Bounds on the magnetization curve of the spin-1/2 Heisenberg antiferromagnet on a modulated square lattice, J = (1, 1, 3/4, 1/2)

Spins 1/2 sit on an infinite square lattice with a periodic pattern of couplings. Its 2D cell has three sites (A1, A2, B), and B(−1,1) is B shifted by (−1,1) cells. Each cell's six bonds form four symmetry classes:
class 1, J₁ = 1: A1–A2 (making dimers)
class 2, J₂ = 1: A1–B(−1,1), A2–B(1,0) (making three-site paths)
class 3, J₃ = 3/4: A1–B(0,1), A2–B (making three-site paths)
class 4, J₄ = 1/2: A1–A2(−1,0) (making dimers)
H = Σ J Sᵢ·Sⱼ − h Σ Sᶻᵢ counts each bond once, with ħ = 1. Bound the ground-state energy per site e at every h ≥ 0, and the field h* at which all spins become polarized.

Decimal bounds and ranges are rounded outwards (lower ends down, upper ends up). Gaps and the trial energy's size come from the rounded bounds.

Let c₁, c₂, c₃, c₄ be the mean of ⟨S·S⟩ over each class, and m that of ⟨Sᶻ⟩, which by site letter is m = (2/3)m(A) + (1/3)m(B). Then e = (1/3)c₁ + (2/3)c₂ + (1/2)c₃ + (1/6)c₄ − hm. A piece with total spin T has Tᶻ ≤ T, so any rising line under its levels, plotted against T, is an operator inequality in Tᶻ. Averaged over the piece's symmetry copies, it holds for these means in any state. S₁, S₂, … are a piece's spins as listed, and a sum of spins shares its letter with its quantum number.

The bond A1–A2 has levels −3/4, 1/4 at T = 0, 1, so c₁ ≥ max[−3/4, 2m(A) − 3/4].
The bond A1–B(−1,1) likewise gives c₂ ≥ max[−3/4, m(A) + m(B) − 3/4].
The bond A1–B(0,1) likewise gives c₃ ≥ max[−3/4, m(A) + m(B) − 3/4].
The bond A1–A2(−1,0) likewise gives c₄ ≥ max[−3/4, 2m(A) − 3/4].
(a) On the four-arm star {B, A2, A1(0,−1), A2(−1,0), A1(1,−1)}, K = S₂+S₃+S₄+S₅ and T = S₁+K give S₁·K = (1/2)T(T+1) − (1/2)K(K+1) − 3/8. Its lowest level for each T is −1, −3/2, 1 at T = 1/2, 3/2, 5/2, and Tᶻ averages to 4m(A) + m(B). So
  2c₂ + 2c₃ ≥ max[−3/2, 10m(A) + (5/2)m(B) − 21/4].
(b) The four-arm star {A1, A2, A2(−1,0), B(0,1), B(−1,1)} has the levels of (a), and Tᶻ averages to 3m(A) + 2m(B). So
  c₁ + c₂ + c₃ + c₄ ≥ max[−3/2, (15/2)m(A) + 5m(B) − 21/4].
(c) On the square {A1, A2(−1,1), B(0,1), B(−1,1)} (opposite corners first), K = S₁+S₂, L = S₃+S₄ and T = K+L give K·L = (1/2)T(T+1) − (1/2)L(L+1) − (1/2)K(K+1). Its lowest level for each T is −2, −1, 1 at T = 0, 1, 2, and Tᶻ averages to 2m(A) + 2m(B). So
  2c₂ + 2c₃ ≥ max[−2, 2m(A) + 2m(B) − 2, 4m(A) + 4m(B) − 3].

Minimizing e under these, with c₁ ≤ 1/4, c₂ ≤ 1/4, c₃ ≤ 1/4, c₄ ≤ 1/4, |m(A)| ≤ 1/2 and |m(B)| ≤ 1/2, gives a broken line:
h | optimal c₁, c₂, c₃, c₄ | optimal m(A), m(B) | e ≥
0 to 1/2 | −3/4, −3/4, 0, 0 | 0, 0 | −3/4
1/2 to 1 | −3/4, −1/2, −1/4, 0 | 0, 1/4 | −17/24 − (1/12)h
1 to 5/3 | −3/8, −1/2, −1/4, −3/8 | 3/16, 1/16 | −31/48 − (7/48)h
5/3 to 3 | −1/2, −1/4, −1/4, −1/2 | 1/8, 3/8 | −13/24 − (5/24)h
3 to 41/12 | 1/20, −1/4, −1/4, 1/20 | 2/5, 1/10 | −4/15 − (3/10)h
above 41/12 | 1/4, 1/4, 1/4, 1/4 | 1/2, 1/2 | 5/12 − (1/2)h
As e is concave in h, and its slope is at least −1/2, only the corners need proof, each by a positive combination of the inequalities. For example:
  h = 0: e = (1/6)c₁ + (1/6)c₂ + (1/3)(c₂ + c₃) + (1/6)(c₁ + c₂ + c₃ + c₄) ≥ −1/8 − 1/8 − 1/4 − 1/4 = −3/4
  h = 5/3: e = (2/9)(c₁ − 2m(A)) + (1/6)(c₂ − m(A) − m(B)) + (1/18)(c₄ − 2m(A)) + (1/9)(c₁ + c₂ + c₃ + c₄) + (7/18)(c₂ + c₃ − m(A) − m(B)) ≥ −1/6 − 1/8 − 1/24 − 1/6 − 7/18 = −8/9
  h = 41/12: e = (1/3)(c₁ − 2m(A)) + (17/27)(c₂ − m(A) − m(B)) + (25/54)(c₃ − m(A) − m(B)) + (1/6)(c₄ − 2m(A)) + (1/108)(4c₂ + 4c₃ − 20m(A) − 5m(B)) ≥ −1/4 − 17/36 − 25/72 − 1/8 − 7/72 = −31/24

Trial states give upper bounds. In the cone state the spins have azimuth 0° at A1, 180° at A2, 0° at B, advancing by 0° and 180° per cell along the axes, and one polar angle θ. So e ≤ −(5/12) sin²θ + (5/12) cos²θ − (1/2)h cos θ, which is least at cos θ = (3/10)h, up to 1.
State 1 has all spins up: c₁ = 1/4, c₂ = 1/4, c₃ = 1/4, c₄ = 1/4 and m = 1/2, so e ≤ 5/12 − (1/2)h.

The pieces are added one at a time below. Gaps are relative to 0.416, the size of the trial energy at h = 0. The last column is what the inequalities allow once e is at most the trial energy, before that is rounded.
h | e ≥ from bonds | with (a) | with (b) | with (c) | e ≤ | gap | m over its saturated value
0 | −1.250 | −0.875 | −0.750 | −0.750 | −0.416 (cone) | 80% | ≤ 0.50
0.5 | −1.250 | −0.875 | −0.750 | −0.750 | −0.435 (cone) | 76% | ≤ 0.59
1 | −1.250 | −0.938 | −0.813 | −0.792 | −0.491 (cone) | 72% | ≤ 0.67
1.5 | −1.250 | −1.000 | −0.907 | −0.865 | −0.585 (cone) | 67% | ≤ 0.74
2 | −1.250 | −1.063 | −1.000 | −0.959 | −0.716 (cone) | 58% | ≤ 0.82
2.5 | −1.250 | −1.125 | −1.094 | −1.063 | −0.885 (cone) | 43% | 0.13 to 0.89
3 | −1.250 | −1.188 | −1.188 | −1.167 | −1.091 (cone) | 18% | 0.30 to 0.96

Above h = 41/12 the lower bound equals the polarized state's energy, so h* ≤ 41/12. The cone is lower than that state up to h = 10/3. So 3.333 ≤ h* ≤ 3.417.